Local energies of the spin-½ Ising ladder with unequal legs, and with a field along x

Each cell n ∈ ℤ has spins aₙ and bₙ of length ½ (ħ = 1), and

H = Σₙ [aᶻₙaᶻₙ₊₁ + 2 bᶻₙbᶻₙ₊₁ + 0.5 aᶻₙbᶻₙ − aˣₙ − bˣₙ].

Bound the ground-state energy per cell, e, by Barta's inequality with Jastrow functions.

Bounds are rounded outwards (lower ones down, upper ones and ⟨H⟩ up), but a fraction's decimal after ≈ is rounded to the nearest. Gaps come from the printed bounds.

No off-diagonal element in the z basis is positive. The ground state is then nonnegative, so for any ψ > 0, e is an average of the local energy Hψ/ψ per cell over configurations, and at least its minimum. A pattern lists the sites in the order a₁, b₁, a₂, … and repeats.

For ψ = 1 the local energy is −0.125 on ↑↑, −0.375 on ↑↓, −1.25 on ↑↑↑↓, −0.75 on ↑↑↓↑, −1.625 on ↑↑↓↓, −1.875 on ↑↓↓↑ and −1.375 on ↑↓↑↓↓↑, and a search of all patterns finds nothing lower than −1.875.

For ψ = Πₙ u^(2 aᶻₙbᶻₙ) v^(2 bᶻₙaᶻₙ₊₁), lowering aᶻₙ multiplies ψ by u^(−2bᶻₙ) v^(−2bᶻₙ₋₁); lowering bᶻₙ, by u^(−2aᶻₙ) v^(−2aᶻₙ₊₁) (with the values before the move).

pattern | local energy | at u = 15/16, v = 16/15
↑↑ | 0.875 − u⁻¹v⁻¹ | −0.1250
↑↓ | 0.625 − uv | −0.3750
↑↑↑↓ | −0.25 − 0.25(u⁻¹v⁻¹ + u⁻¹v + uv⁻¹ + uv) | −1.2542
↑↑↓↑ | 0.25 − 0.25(u⁻¹v⁻¹ + u⁻¹v + uv⁻¹ + uv) | −0.7542
↑↑↓↓ | −0.625 − u⁻¹v | −1.7628
↑↓↓↑ | −0.875 − uv⁻¹ | −1.7539
↑↑↓↑↓↓ | −5/24 − (2/3)u⁻¹v − (1/3)uv | −1.3002

Each piece of the local energy depends on at most three consecutive spins, so a configuration is a path through overlapping words, and the lowest is a cycle. The table shows a few, including the lowest from a search of them all, the pattern ↑↑↓↓, so e ≥ −3173/1800 ≈ −1.7628.

For ψ = Πₙ u^(2 aᶻₙbᶻₙ) v^(2 aᶻₙaᶻₙ₊₁) w^(2 bᶻₙaᶻₙ₊₁) t^(2 bᶻₙbᶻₙ₊₁), lowering aᶻₙ multiplies ψ by u^(−2bᶻₙ) v^(−2aᶻₙ₋₁ − 2aᶻₙ₊₁) w^(−2bᶻₙ₋₁); lowering bᶻₙ, by u^(−2aᶻₙ) w^(−2aᶻₙ₊₁) t^(−2bᶻₙ₋₁ − 2bᶻₙ₊₁).

pattern | local energy | at u = 7/8, v = 4/5, w = 10/9, t = 2/3
↑↑ | 0.875 − 0.5(u⁻¹v⁻²w⁻¹ + u⁻¹w⁻¹t⁻²) | −1.0857
↑↓ | 0.625 − 0.5(uv⁻²w + uwt⁻²) | −1.2283
↑↑↑↓ | −0.25 − 0.25(u⁻¹v⁻²w + u⁻¹w⁻¹t² + uv⁻²w⁻¹ + uwt²) | −1.2760
↑↑↓↑ | 0.25 − 0.25(u⁻¹wt⁻² + u⁻¹v²w⁻¹ + uw⁻¹t⁻² + uv²w) | −1.2274
↑↑↓↓ | −0.625 − 0.5(u⁻¹wt² + u⁻¹v²w) | −1.31354
↑↓↓↑ | −0.875 − 0.5(uw⁻¹t² + uv²w⁻¹) | −1.3020

With words of five spins, the search finds no cycle below the pattern ↑↑↓↓, so e ≥ −1.3136.

A matrix-product state of bond dimension 32 gives e ≤ −1.200. Each row below optimizes one factor for every product of z components of its type and of even degree. Distances count places in the order above. The factors printed above were simplified, so a row of the same type can do better. A gap is the distance to −1.200 as a fraction of |e| ≈ 1.200.

products | factors | e ≥ | gap | some lowest patterns | ⟨H⟩ in ψ | time
pairs, distance ≤ 1 | 2 | −1.758 | 47% | ↑↑↓↓, ↑↓↓↑ | −1.006 | 0.01 s
pairs, distance ≤ 2 | 4 | −1.287 | 7.3% | ↓↑, ↑↑↑↓, ↑↑↓↑ | −1.167 | 0.01 s
pairs, distance ≤ 3 | 6 | −1.287 | 7.3% | ↓↑, ↑↑↑↓, ↑↑↓↑ | −1.168 | 0.01 s
pairs, distance ≤ 4 | 8 | −1.247 | 3.9% | ↑↑↓↓, ↑↓↓↑, ↑↑↑↓↓↑↓↓ | −1.178 | 0.08 s
pairs, distance ≤ 5 | 10 | −1.247 | 3.9% | ↑↑↓↓, ↑↓↓↑, ↑↑↑↓↓↑↓↓ | −1.178 | 0.04 s
pairs, distance ≤ 6 | 12 | −1.238 | 3.2% | ↑↑↓↓, ↑↓↓↑, ↑↑↑↓↓↑↑↓ | not computed | 0.2 s
degree ≤ 4, distance ≤ 3 | 8 | −1.285 | 7.1% | ↑↑, ↑↓, ↓↑ | −1.168 | 0.03 s
degree ≤ 4, distance ≤ 4 | 16 | −1.230 | 2.5% | ↑↑↓↓, ↑↓↓↑, ↑↑↑↑↓↓↓↓ | −1.183 | 0.1 s

So local energies and that state give −1.230 ≤ e ≤ −1.200. The lower bound comes from the optimized factors of the row “degree ≤ 4, distance ≤ 4”, by a separate certificate that is not printed. For comparison, locally translation-invariant density matrices on seven spins give e ≥ −1.218 (0.3 s), a gap of 0.018, which is 1.7 times narrower than the 0.030 of local energies. Altogether, with those density matrices, −1.218 ≤ e ≤ −1.200.